A donor in a prolate valley and a magnetic field

The masses along x, y and z are 1, 1 and 10. In effective atomic units H = ½(p_x + A_x)² + ½(p_y + A_y)² + 0.05p_z² − 1/r, with A = 0.1(−y, x, 0) for a field B = 0.2. Enclose E, the lowest level with L_z = m = 0 and even parity under z → −z, in the 3D continuum.

Bounds are rounded outwards (lower ones down, upper ones up). Gaps and percentages come from the printed numbers.

Without the attraction the spectrum starts at E₀ = 0.1, the lowest Landau level.

Lowering every inverse mass to 0.1 and dropping the harmonic term leaves a Coulomb level with n = 1, so E ≥ −1/(2·0.1·1²) ≥ −5.000. The kinetic energy contains 0.05(p_x² + p_y² + p_z²) and 0.45(p_x² + p_y²). Each can take part of the charge, as a Coulomb problem in 3 and 2 dimensions with n ≥ 1 and 1/2. Shares in the ratio 0.1 : 0.225 give E ≥ −1/0.65 ≥ −1.539. From above, the trial function e^(−λr) with nℓ = 1s has ⟨H⟩ = 0.35λ² − λ + 0.01/λ², and λ = 1.4 gives E ≤ −0.708.

To prove E ≥ ε, show that H − ε has no negative eigenvalue. For a share t of the kinetic energy, write H − ε = [t(p² + λ²)/2 − 1/r] + W. The bracket is diagonal in the Sturmians, which are Coulomb functions with the common exponent λ and ⟨1/r⟩ = 1. Its entries are tλn − 1, with n = radial nodes + ℓ + 1, so only the first few are negative. W is a sum of squares ‖Xψ‖². Projecting each Xψ on a few Sturmians can only lower it, and leaves a finite matrix (Bazley–Fox).

Take t = 0.1, λ = 5.7 and ε = −1.535, so that W = 0.45|p_x − ip_y − 0.1i(x − iy)|² + 0.0005(x² + y²) + 0.0005 in this sector, where |X|² means X†X. Drop the last term, which is positive. Let c₁ to c₈ be ψ's coefficients on (nℓ) = 1s, 2s, 3s, 3d, 4s, 4d, 5s, 5d. The bracket is nonnegative on all others, and on these it gives
  −0.43c₁² + 0.14c₂² + 0.71c₃² + 0.71c₄² + 1.28c₅² + 1.28c₆² + 1.85c₇² + 1.85c₈².
Projected on n ≤ 3, the term in |p_x − ip_y − 0.1i(x − iy)|² adds
  1.523(c₁ + 0.4835c₂ − 0.5803c₃ + 0.8245c₄ − 0.3420c₅ + 0.3389c₆ + 0.002318c₇ − 0.001939c₈)²
  + 1.665(c₂ + 0.02420c₃ − 0.009924c₄ − 0.7336c₅ + 0.7270c₆ + 0.004927c₇ − 0.004123c₈)².
The term in x² + y² adds
  5.400e-6(c₁ − 2.121c₂ + 1.732c₃ − 1.225c₄ − 0.5000c₅ + 0.5000c₆)²
  + 1.350e-5(c₂ − 2.449c₃ + 0.6928c₄ + 2.121c₅ − 1.273c₆ − 0.6325c₇ + 0.5292c₈)².
The sum has the diagonal 1.09, 2.16, 1.22, 1.75, 2.35, 2.33, 1.85, 1.85. Eliminating c₈ down to c₁ gives the pivots 1.85, 1.85, 2.33, 1.87, 1.64, 0.913, 0.862, 0.015. With no negative pivots, E ≥ −1.535.

Now every square is projected on n ≤ N + 1 and ℓ ≤ max ℓ + 1. The upper bound is Rayleigh–Ritz's on n ≤ N, with its own λ, and both are checked in interval arithmetic.
N | max ℓ | functions | λ | t | lower | upper | gap/binding | seconds, given λ
1 | 0 | 1 | 6 | 0.092 | −1.57 | −0.70 | 0.85 | 0.1
2 | 1 | 2 | 5.5 | 0.099 | −1.52 | −0.70 | 0.81 | 0.1
3 | 2 | 4 | 5 | 0.09 | −1.05 | −0.854 | 0.19 | 0.1
5 | 4 | 9 | 5 | 0.083 | −0.949 | −0.897 | 0.051 | 0.09
7 | 6 | 16 | 5 | 0.081 | −0.9277 | −0.9122 | 0.015 | 0.1
10 | 9 | 30 | 5 | 0.081 | −0.9216 | −0.9159 | 0.0056 | 0.1
14 | 13 | 56 | 6 | 0.056 | −0.9188 | −0.91749 | 0.0013 | 0.1
20 | 17 | 108 | 8 | 0.031 | −0.91801 | −0.917722 | 2.8e-4 | 0.2
28 | 21 | 198 | 10 | 0.02 | −0.917828 | −0.917755 | 7.2e-5 | 0.2
40 | 27 | 378 | 12 | 0.014 | −0.917778 | −0.9177593 | 1.8e-5 | 0.5
55 | 35 | 684 | 15 | 0.009 | −0.9177654 | −0.9177600 | 5.3e-6 | 2
The binding energy obeys 1.0177600 ≤ E₀ − E ≤ 1.0177654, and relative gaps use its lower end. The earlier lower bounds fall short of the best upper one by 401% (heaviest mass), 61% (split charge) and 61% (the worked projection).

At N = 28 and ε = −0.917828, W = 0.49|p_x − ip_y − 0.1i(x − iy)|² + 0.0001(x² + y²) + 0.04p_z² + 0.015828. Without the term in |p_x − ip_y − 0.1i(x − iy)|², the bound is −14; without x² + y², the bound is −0.91792; without p_z², the bound is −1.21.

Keeping only the lowest angular momenta, at N = 28 and the same λ, with t searched afresh:
max ℓ | its weight in ψ at N = 55 (uncertified) | lower | upper
0 | 0.8299 | −1.70 | −0.70
2 | 0.1431 | −1.013 | −0.863
4 | 0.0224 | −0.934 | −0.904
6 | 0.0038 | −0.9207 | −0.9147
8 | 6.8e-4 | −0.91841 | −0.91708

The best Ritz function's moments (uncertified), with the first trial's in brackets, are ⟨1/r⟩ ≈ 1.85 (1.40), ⟨x² + y²⟩ ≈ 0.915 (1.02), ⟨z²⟩ ≈ 0.0805 (0.510), ⟨p_x² + p_y²⟩ ≈ 1.48 (1.31) and ⟨p_z²⟩ ≈ 3.79 (0.653).

Other levels, bounded the same way:
sector | level | lower | upper | level − E ≥ | ≤
m = 0, odd in z | 1 | −0.3829 | −0.3828 | 0.5348 | 0.5350
m = −1, even in z | 1 | −0.2172 | −0.2171 | 0.7005 | 0.7007
m = −1, odd in z | 1 | −0.1392 | −0.1391 | 0.7785 | 0.7787

Varying B:
B | E₀ | binding at least | at most
0.06 | 0.03 | 0.9519 | 0.9520
0.14 | 0.07 | 0.9901 | 0.9902
0.2 | 0.1 | 1.0177 | 1.0178
0.28 | 0.14 | 1.0534 | 1.0535